Magnetization steps of spins 1/2 on a square prism with all its sides capped

All 12 sites have spin s = 1/2. H = Σ J Sᵢ·Sⱼ over 28 bonds:
J = 1 on 1–2, 1–4, 1–5, 1–9, 1–12, 2–3, 2–6, 2–9, 2–10, 3–4, 3–7, 3–10, 3–11, 4–8, 4–11, 4–12, 5–6, 5–8, 5–9, 5–12, 6–7, 6–9, 6–10, 7–8, 7–10, 7–11, 8–11, 8–12
Bound the lowest energy E(S) of each total spin. With M the total Sᶻ, which M are provably the ground state's in H − hM?

Bounds on E(S) are rounded outwards (lower ones down, upper ones up). Gaps, steps and percentages come from the printed numbers.

The polarized state has E(6) = 28×0.25 = 7. A magnon Σ uᵢS⁻ᵢ lowers this by ε if εuᵢ = Σⱼ J sⱼ(uᵢ − uⱼ). Here Σⱼ J sⱼ is 2.5 on {1…8} and 2 on {9,10,11,12}, which leads to ε(ε − 1)²(ε − 2)²(ε − 3)⁶(ε − 4) = 0. The largest ε is 4. Magnons are bosons whose hard cores and SᶻSᶻ repulsion (J > 0) only raise the energy, so E(6 − k) ≥ 7 − 4k, and ε is the saturation field. A mode with this ε has u = 1 on {1,3,6,8} and −1 on {2,4,5,7}, and 0 elsewhere.

For S = 3, split H − 3.5M into solvable pieces and their symmetry images, whose minima add up to a lower bound. S(A) sums the spins on the sites A, and a ⊗ b → c gives the sizes of two spins and of their sum. M′ is a piece's own M:
  0.25 S(1,2,9)² − 0.75M′ is least at spin 1/2: 0.25×0.75 − 0.75×(1/2) = −0.1875 [8 images]
  0.25 S(1,5,9)² − 0.75M′ is least at spin 1/2: 0.25×0.75 − 0.75×(1/2) = −0.1875 [8 images]
  0.5 S(1,3)·S(2,4) − 0.5M′ is least at 1 ⊗ 1 → 0: 0.5×(−2) − 0.5×0 = −1; likewise S(5,7)·S(6,8)
Bonds in several pieces get their full J: 2×0.5 = 1 on 1–2, 1–5, 1–9 (and bonds equivalent by symmetry). The pieces' fields total 4×0.75 + 0.5 = 3.5 on 1…8; 4×0.75 = 3 on 9, 10, 11, 12. The field missing on single spins costs at most 4×0.5×(1/2) = 1. Subtract the squares' s(s+1) terms, 9. The sum is −8×0.1875 − 8×0.1875 − 2×1 − 1 − 9 = −15, so at M = S, E(S) ≥ −15 + 3.5S.

A moment bound minimizes ⟨H⟩ requiring only ⟨O†O⟩ ≥ 0 for spin polynomials O of a given degree (at degree 3, scalars and vectors on connected sites), and that S² acts as S(S+1) in the moments used. From degree 2 it also uses two facts about a sector's lowest state: ⟨[H, Sᵢ·Sⱼ×Sₖ]⟩ = 0, and ⟨[O, [H, O]]⟩ ≥ 0 for O = Σ c Sᵢ·Sⱼ. At S = 3 the sizes are 9 (<0.1 s), 131 (0.2 s) and 861 (1 s) moments. Certified bounds on E(S), with the pieces retuned for each S:
S | multiplets | magnons ≥ | pieces ≥ | degree 1 ≥ | degree 2 ≥ | degree 3 ≥ | trial ≤
5 | 11 | 3.000 | 3.000 | −3.994 | 2.999 | 2.999 | 3.000
4 | 54 | −1.000 | −1.000 | −6.873 | −0.458 | −0.418 | −0.417
3 | 154 | −5.000 | −4.500 | −9.001 | −3.166 | −3.095 | −3.069
2 | 275 | −9.000 | −7.667 | −10.372 | −5.099 | −5.039 | −5.012
1 | 297 | −13.000 | −7.667 | −10.975 | −6.013 | −5.824 | −5.750
0 | 132 | −17.000 | −7.667 | −10.501 | −6.257 | −6.083 | −6.056

Relative to the spectrum's width, about 7 + 6.056 = 13.056, the worst gaps to the trial energies are 84% for magnons (at S = 0), 20% for pieces (at S = 2), 54% for degree 1 (at S = 5), 2.0% for degree 2 (at S = 1) and 0.57% for degree 3 (at S = 1).

M = S is lowest wherever its trial energy − hS is below the lower bound − hS′ of every other spin S′. That proves these steps below saturation:
  M = 0 between h = 0 and −5.824 + 6.056 = 0.232
  M = 1 between h = −5.75 + 6.083 = 0.333 and −5.039 + 5.75 = 0.711
  M = 2 between h = −5.012 + 5.824 = 0.812 and −3.095 + 5.012 = 1.917
  M = 3 between h = −3.069 + 5.039 = 1.97 and −0.418 + 3.069 = 2.651
  M = 4 between h = −0.417 + 3.095 = 2.678 and 3 + 0.417 = 3.417
  M = 5 between h = 3 + 0.418 = 3.418 and 7 − 3 = 4
The widest of these, at 1/3 of the full M, spans 28% of the saturation field.